A ring of 25 squares around 1/10 of a flux quantum

· A B C · ·
D E ○ F G ·
H I ○ J K L
M N ○ ○ O ·
P Q R S T ·
U V W X Y ·

A flux f = 1/10 threads the hole ○, and the lettered unit squares are field-free, with Neumann walls. Bound the lowest eigenvalue λ₁ of the continuum magnetic Laplacian.

Bounds, including those on the difference between two levels, are rounded outwards (lower ones down, upper ones up). Gaps and that difference come from the printed bounds.

For an upper bound, let ψ have constant modulus, and let its phase change only across the strips from the hole to the outside: B and O of length 1; DE, FG, HI, MN, RW and SX of length 2; CFJ and JKL of length 3. They cross at right angles in F and J, and add like resistors, to Σ1/length = 17/3, so λ₁ ≤ (π/5)²/(25×17/3) ≤ 0.00279.

From below, split ψ into its means on the squares and a remainder, which costs at least π². That gives 1/λ₁ ≤ 1/a + 1/π², where a is the lowest level of the squares' graph Laplacian, with the phase π/5 on QR and VW. Less 0.00149, that matrix has these Gaussian pivots:

square | neighbours | diagonal | pivot
A | B E | 1.99851 | 1.999
B | A C | 1.99851 | 1.498
C | B F | 1.99851 | 1.331
D | E H | 1.99851 | 1.999
E | A D I | 2.99851 | 1.747
F | C G J | 2.99851 | 2.211
G | F K | 1.99851 | 1.546
H | D I M | 2.99851 | 2.352
I | E H N | 2.99851 | 1.704
J | F K | 1.99851 | 1.407
K | G J L O | 3.99851 | 2.155
L | K | 0.99851 | 0.535
M | H N P | 2.99851 | 2.389
N | I M Q | 2.99851 | 1.661
O | K T | 1.99851 | 1.122
P | M Q U | 2.99851 | 2.389
Q | N P R V | 3.99851 | 2.641
R | Q S W | 2.99851 | 2.620
S | R T X | 2.99851 | 2.617
T | O S Y | 2.99851 | 1.712
U | P V | 1.99851 | 1.438
V | Q U W | 2.99851 | 1.464
W | R V X | 2.99851 | 1.454
X | S W Y | 2.99851 | 1.383
Y | T X | 1.99851 | 3.9×10⁻⁶

All 25 are positive, so a > 0.00149 and λ₁ ≥ 0.00148. On Crouzeix–Raviart triangles of diameter h:

h | edges | Liu's bound | linear Ritz | gap/Ritz | time
1 | 167 | 0.00165 | 0.00206 | 20% | 30 ms
1/2 | 634 | 0.00175 | 0.00192 | 8.9% | 50 ms
1/4 | 2468 | 0.001796 | 0.001862 | 3.5% | 0.1 s
1/8 | 9736 | 0.001815 | 0.001841 | 1.4% | 0.6 s

Given Liu's bound on a higher level, Lehmann–Goerisch with quartic elements encloses two.

f | graph bound | given | λ₁ | λ₂ | strips' bound
1/12 | 0.00102 | λ₃ ≥ 0.235 | 0.001270 to 0.001271 | 0.1438 to 0.1440 | π²/5100 ≤ 0.00194
1/10 | 0.00148 | λ₃ ≥ 0.239 | 0.001827 to 0.001828 | 0.1405 to 0.1406 | 3π²/10625 ≤ 0.00279
1/6 | 0.00410 | λ₃ ≥ 0.258 | 0.005056 to 0.005057 | 0.1252 to 0.1253 | π²/1275 ≤ 0.00775
1/4 | 0.00913 | λ₃ ≥ 0.286 | 0.01126 to 0.01127 | 0.1048 to 0.1049 | 3π²/1700 ≤ 0.0175
1/3 | 0.0157 | λ₃ ≥ 0.313 | 0.01964 to 0.01965 | 0.08547 to 0.08548 | 4π²/1275 ≤ 0.0310
5/12 | 0.0232 | λ₃ ≥ 0.336 | 0.02927 to 0.02928 | 0.06906 to 0.06907 | π²/204 ≤ 0.0484
1/2 | 0.0275 | λ₃ ≥ 0.346 | 0.03526 to 0.03527 | 0.06079 to 0.06080 | 3π²/425 ≤ 0.0697

At f = 1/2 they avoid crossing by 0.0255 to 0.0256, and the lower quartic state has these probabilities, in percent and uncertified:

   ·  1.8  0.5 <0.1    ·    ·
 4.1  3.3    ○  0.3  0.6    ·
 5.0  4.8    ○  0.8  1.2  1.3
 6.0  5.9    ○    ○  2.7    ·
 6.7  6.6  6.3  5.6  4.6    ·
 7.0  6.9  6.5  6.0  5.5    ·